Ranking 4 shapes of H₇⁶⁺

Shape I: Sites 1–7 are fixed at (0,1,1), (1,0,0), (2,1,1), (3,0,0), (3,0,2), (3,2,2) and (4,1,1), in units of 2.8/√3.
Shape II: Sites 1–7 are fixed at (0,1,1), (1,0,2), (1,2,0), (2,1,1), (2,3,1), (3,0,0) and (3,2,2), in units of 2.8/√3.
Shape III: Sites 1–7 are fixed at (0,3,1), (1,0,0), (1,2,0), (2,1,1), (3,0,0), (3,2,0) and (4,3,1), in units of 2.8/√3.
Shape IV: Sites 1–7 are fixed at (0,0,3), (0,2,1), (1,1,0), (1,1,2), (1,1,4), (2,0,1) and (2,2,3), in units of 2.8/√3.
Each site holds a proton. An electron in ℝ³ has H = −½Δ − Σ Zᵢ/rᵢ in atomic units, Zᵢ being the 7 charges and rᵢ its distances to them. How do I, II, III and IV rank by the ground energy E, and by E + U with the nuclear repulsion U?

Bounds are rounded outwards (lower ones down, upper ones up). Differences and the percentage come from the printed bounds.

First, each one's point group, its repulsion, and the upper bound from an atomic orbital exp(−Zᵢrᵢ) on the best site:
I (C₁): U = 8/2.8 + 5/√(31.36/3) + 2/√(62.72/3) + 4/√(86.24/3) + 1/5.6 + 1/√(125.44/3) is in [5.920291, 5.920292]. Site 3 feels the potential 4/2.8 + 2/3.23 ≈ 2.05, and gives E ≤ −2.52.
II (Cs): U = 8/2.8 + 2/√(31.36/3) + 7/√(62.72/3) + 4/√(86.24/3) is in [5.752710, 5.752711]. Site 4 feels the potential 4/2.8 + 2/3.23 ≈ 2.05, and gives E ≤ −2.52.
III (Cs): U = 6/2.8 + 4/√(31.36/3) + 4/√(62.72/3) + 4/√(86.24/3) + 1/√(125.44/3) + 2/√(148.96/3) is in [5.439376, 5.439377]. Site 4 feels the potential 4/2.8 + 2/4.57 ≈ 1.87, and gives E ≤ −2.34.
IV (D₂d): U = 8/2.8 + 2/√(31.36/3) + 6/√(62.72/3) + 4/√(86.24/3) + 1/√(125.44/3) is in [5.688653, 5.688654]. Site 4 is as in II.

By Lieb's monotonicity theorem, E can't fall if none of the 21 distances shrinks. No matching of equal nuclei does that for any two of I, II, III and IV.

Write E = −k²/2. Relative to −½Δ + k²/2, each k/rᵢ has the eigenvalue 1/n on the nth shell of Sturmians (hydrogen orbitals with exponent k) about its site. Raising these to 1/(N+1) past shell N can only strengthen the attraction, and dropping them only weaken it, so finite matrices enclose E (Birman–Schwinger). The table has these enclosures, and how many of the 6 pairs they order.
N | I | II | III | IV | by E | by E+U | time
2 | [−4.52, −1.38] | [−4.52, −1.31] | [−4.52, −1.28] | [−4.52, −1.28] | 0 | 0 | 0.2 s
4 | [−2.82, −2.21] | [−2.76, −2.15] | [−2.74, −2.03] | [−2.75, −2.10] | 0 | 0 | 0.2 s
6 | [−2.67, −2.56] | [−2.621, −2.545] | [−2.55, −2.37] | [−2.594, −2.510] | 1 | 5 | 0.5 s
8 | [−2.651, −2.622] | [−2.603, −2.574] | [−2.515, −2.475] | [−2.575, −2.545] | 5 | 6 | 2.1 s

N = 8 leaves open II/IV in E. The ground state is invariant under its point group, and the same shells give a floor ρ under the second invariant level. So an invariant Gaussian trial function with variance σ² has Temple's E ≥ ⟨H⟩ − σ²/(ρ − ⟨H⟩).
II: 472 functions (38 s) give E ≤ ⟨H⟩ ≤ −2.5915967 and σ² ≤ 2.66×10⁻⁵; with ρ = −2.25, E(II) ≥ −2.5915967 − 2.66×10⁻⁵/0.3415967 ≥ −2.591675.
IV: 183 functions (18 s) give E ≤ ⟨H⟩ ≤ −2.5627826 and σ² ≤ 2.92×10⁻⁵; with ρ = −2.07, E(IV) ≥ −2.5627826 − 2.92×10⁻⁵/0.4927826 ≥ −2.562842.

With the best bounds above, the differences in E are II − I in [0.030, 0.060], IV − II in [0.02875, 0.02890] and III − IV in [0.047, 0.088]. So I < II < IV < III. The widest enclosure is 37% of the least difference between I and III, 0.107. The differences in E + U are IV − III in [0.161, 0.202], II − IV in [0.03516, 0.03531] and I − II in [0.108, 0.138]. So III < IV < II < I.